Boundary terms in a cluster bound for the Hubbard model on a chain with triangles, four-rings and four sites per cell at n = 7/8

Spin-½ electrons move on an infinite one-dimensional lattice with sites A, B, C and D in each cell. Each cell's bonds, with the far end's cell offset in brackets, are of three types:
  α: A–B, A–D, B–D
  β: A–C, B–C, C–D
  γ: A–D(1), B–A(1), D–B(1)
Coordination numbers are 5 for A, B and D, and 3 for C.

  H = −Σ_bonds t T_ij + Σ_sites U d_i,

with T_ij = Σ_σ (c†_iσ c_jσ + h.c.), n_i = n_i↑ + n_i↓ and d_i = n_i↑ n_i↓. Here t = 1 and U = 12. There are n = 7/8 electrons per site, or 7/2 per cell, and e is the ground-state energy per site.

Take the cluster A0 B0 C0 D0 A1, with sites numbered 1 to 5 in that order. Sites are named by position, so B1 is site B of cell 1. Which equalities between the means of equivalent operators raise its lower bound on e most, starting from equal weights?

Bounds are rounded outwards (lower ones down, upper ones up). Gaps and percentages come from the printed numbers.

Averaging a ground state over the lattice's symmetries keeps its energy and gives equivalent terms equal means. The equivalent sites are A ~ B ~ D. So if a cluster operator h has the same total coefficient, for each type of term, as one cell of H − μ Σ n_i, then 4e − 3.5μ = ⟨h⟩, which is at least the lowest level λ of h over all sectors of particle number and Sᶻ. Each bound has its own best μ, and a cluster's means refer to a mixture of the lowest states of h with the right density. The cluster has the bonds α 12 14 24, β 13 23 34, γ 25. Equal weights give
  h = −(T_12 + T_13 + T_14 + T_23 + T_24 + T_34) − 3 T_25 + 9(d_1 + d_2 + d_4 + d_5) + 12 d_3 − μ[0.75(n_1 + n_2 + n_4 + n_5) + n_3],
and e ≥ −1.2818 at μ ≈ 2.44. The largest sector has 100 states. Some of the means that should agree are (uncertified)
  d_1 0.020, d_2 0.110, d_4 0.020, d_5 0.108;
  T_12 0.223, T_14 0.959, T_24 0.223;
  T_13 0.674, T_23 0.138, T_34 0.674;
  n_1 0.764, n_2 1.003, n_4 0.764, n_5 1.011.

Upper bounds come from trial states. Uncorrelated sites, filled at random so as to minimize just the on-site terms, have energy 0. A Hartree–Fock state in a doubled cell (local spins up to 0.47, a net spin of 0.04 per site, densities that differ by up to 0.16 on equivalent sites) gives e ≤ −0.5185. Matrix-product states of bond dimension 16, 40 and 100 give e ≤ −0.6171, −0.6721 and −0.6903. A gap is the distance from a lower bound to −0.6903, relative to the energy 0.6903 gained over the uncorrelated sites.

If operators F and G are equivalent in the lattice, a multiple of F − G may be added to h, and the best one forces ⟨F⟩ = ⟨G⟩. We write S_i for the spin at i, X_ij = Σ_σ (c†_iσ c_jσ + h.c.) n_i,−σ and Y_ij = Σ_σ (c†_iσ c_jσ + h.c.)(n_i,−σ − n_j,−σ)². For the five types of operator whose means disagree most, among simple ones on up to three orbitals, imposing just the most violated relation gives
  n_2 T_14 − n_4 T_12, with mean 0.831: e ≥ −1.2515;
  T_14 − T_12, with mean 0.736: e ≥ −1.2560;
  n_2 T_34 − n_4 T_23, with mean 0.601: e ≥ −1.2432;
  n_3 T_14 − n_3 T_12, with mean 0.583: e ≥ −1.2664;
  T_34 − T_23, with mean 0.536: e ≥ −1.2481.
Each step below makes such trials and keeps the best, reoptimizing all coefficients. An arrow is a translation, and ~ another symmetry.
step | F | G | their sites | ⟨F⟩, ⟨G⟩ before | both after | lower bound | its rise as a share of the starting gap
1 | n_2 T_34 | n_4 T_23 | B0 C0 D0 ~ D0 B0 C0 | 0.672, 0.071 | 0.449 | −1.2432 | 6.5%
2 | n_2 T_14 | n_1 T_24 | B0 A0 D0 ~ A0 B0 D0 | 0.797, 0.012 | 0.422 | −1.2050 | 6.5%
3 | Y_13 | Y_34 | A0 C0 ~ C0 D0 | 0.548, 0.149 | 0.347 | −1.1898 | 2.6%
4 | S_2·S_3 | S_1·S_3 | B0 C0 ~ A0 C0 | −0.071, −0.319 | −0.095 | −1.1824 | 1.3%
5 | S_1·S_2 | S_1·S_4 | A0 B0 ~ A0 D0 | 0.014, −0.326 | −0.031 | −1.1740 | 1.4%
6 | n_4 S_1·S_3 | n_2 S_3·S_4 | D0 A0 C0 ~ B0 C0 D0 | −0.029, −0.253 | −0.049 | −1.1690 | 0.8%
7 | X_15 | X_51 | A0 A1 ~ A1 A0 | 0.041, −0.064 | 0.038 | −1.1638 | 0.9%
8 | n_5 | n_1 | A1 → A0 | 0.952, 0.815 | 0.905 | −1.1563 | 1.3%
9 | d_2 | d_4 | B0 ~ D0 | 0.092, 0.017 | 0.049 | −1.1125 | 7.4%
10 | n_4 | n_2 | D0 ~ B0 | 0.949, 0.806 | 0.816 | −1.1062 | 1.1%
11 | n_3 T_14 | n_3 T_12 | C0 A0 D0 ~ C0 A0 B0 | 0.587, 0.330 | 0.351 | −1.0899 | 2.8%
12 | n_1 n_2 n_3 | n_2 n_3 n_4 | A0 B0 C0 ~ B0 C0 D0 | 0.615, 0.535 | 0.652 | −1.0848 | 0.9%
13 | X_42 | X_24 | D0 B0 ~ B0 D0 | 0.210, 0.143 | 0.157 | −1.0820 | 0.5%
14 | X_43 | X_23 | D0 C0 ~ B0 C0 | 0.208, 0.132 | 0.154 | −1.0784 | 0.6%
15 | X_41 | X_14 | D0 A0 ~ A0 D0 | 0.267, 0.136 | 0.182 | −1.0720 | 1.1%

Steps 1, 2, 3, 4, 5, 6, 7, 11, 12, 13, 14 and 15 bring in operators that h did not contain. Rounded to three decimals, the final certificate, at μ = 2.198, adds to h
  0.291(n_2 T_34 − n_4 T_23) + 0.038(n_2 T_14 − n_1 T_24) + 0.109(Y_13 − Y_34) + 0.275(S_2·S_3 − S_1·S_3) + 0.135(S_1·S_2 − S_1·S_4) + 0.11(n_4 S_1·S_3 − n_2 S_3·S_4) + 0.222(X_15 − X_51) + 0.616(n_5 − n_1) + 7.909(d_2 − d_4) + 1.094(n_4 − n_2) + 0.331(n_3 T_14 − n_3 T_12) + 0.607(n_1 n_2 n_3 − n_2 n_3 n_4) + 0.644(X_42 − X_24) + 0.45(X_43 − X_23) + 0.336(X_41 − X_14).
With 0, 1, 2, … electrons the lowest levels are about 0.00, −5.95, −10.46, −11.981, −11.981, −11.981, −11.981, −5.39, 3.51, 14.19, 30.42. The proved minimum gives e ≥ [−11.9813 + 2.198 × 3.5]/4 ≥ −1.0721. A separate certificate, not shown, has less rounded coefficients, and its own minimum over all particle numbers gives −1.0720.

Optimizing the weights of H's terms imposes 10 relations and gives −1.0650. Whole families, with P_ij = c†_i↑ c†_i↓ c_j↓ c_j↑ + h.c., S_ij = ½ c†_i σ c_j + h.c. (σ being the Pauli matrices) and R_kij = c†_k↑ c†_k↓ (c_i↓ c_j↑ + c_j↓ c_i↑) + h.c., add to that:
family | more relations | lower bound | share of that gap closed
+ X_ij | 12 | −1.0197 | 12%
+ n_i d_j | 12 | −1.0387 | 7.0%
+ S_k·S_ij | 9 | −1.0527 | 3.3%
+ R_kij | 9 | −1.0531 | 3.2%
+ n_k S_i·S_j | 9 | −1.0546 | 2.8%
+ Y_ij | 4 | −1.0565 | 2.3%
+ d_k S_i·S_j | 9 | −1.0575 | 2.0%
+ n_k T_ij | 9 | −1.0582 | 1.8%
+ S_i·S_j | 4 | −1.0590 | 1.6%
+ n_k n_i n_j | 2 | −1.0606 | 1.2%
+ n_i n_j | 4 | −1.0608 | 1.1%
+ d_k T_ij | 9 | −1.0612 | 1.0%
+ P_ij | 4 | −1.0632 | 0.5%
+ d_i d_j | 4 | −1.0646 | 0.1%
+ the families on up to two orbitals together | 44 | −1.0097 | 15%
+ the families on up to three orbitals together | 100 | −1.0040 | 16%
The first eight families' largest mismatches at the optimized weights are X_43 0.204 against X_23 0.112; n_3 d_2 0.038 against n_3 d_4 0.028; S_3·S_14 0.089 against S_3·S_24 −0.071; R_124 0.104 against R_214 0.051; n_1 S_2·S_3 −0.003 against n_4 S_1·S_3 −0.205; Y_13 0.308 against Y_23 0.202; d_1 S_2·S_3 0.001 against d_2 S_1·S_3 −0.007; n_1 T_34 0.302 against n_1 T_23 0.229.
The last row took 12 s from a warm start, and the 15 chosen relations reach 76% of its gain over their starting point.

The gap 0.3137 of the best bound splits among the terms of H by the difference of their uncertified means:
term | coefficient per site | mean in the bound | in the best trial state | part of the gap
d_i on A, B and D | 9 | 0.04446 | 0.02402 | −0.184
d_i on C | 3 | 0.01667 | 0.01718 | 0.002
T_ij on α bonds | −0.75 | 0.63011 | 0.29657 | 0.250
T_ij on β bonds | −0.75 | 0.25859 | 0.52109 | −0.197
T_ij on γ bonds | −0.75 | 1.05014 | 0.45975 | 0.443

Result: −1.0040 ≤ e ≤ −0.6903, a gap of 45%. The lower bound comes from adding the families on up to three orbitals together, by a separate certificate that is not shown. The best mean-field energy found, −0.5185, is too high by 0.1718 to 0.4855.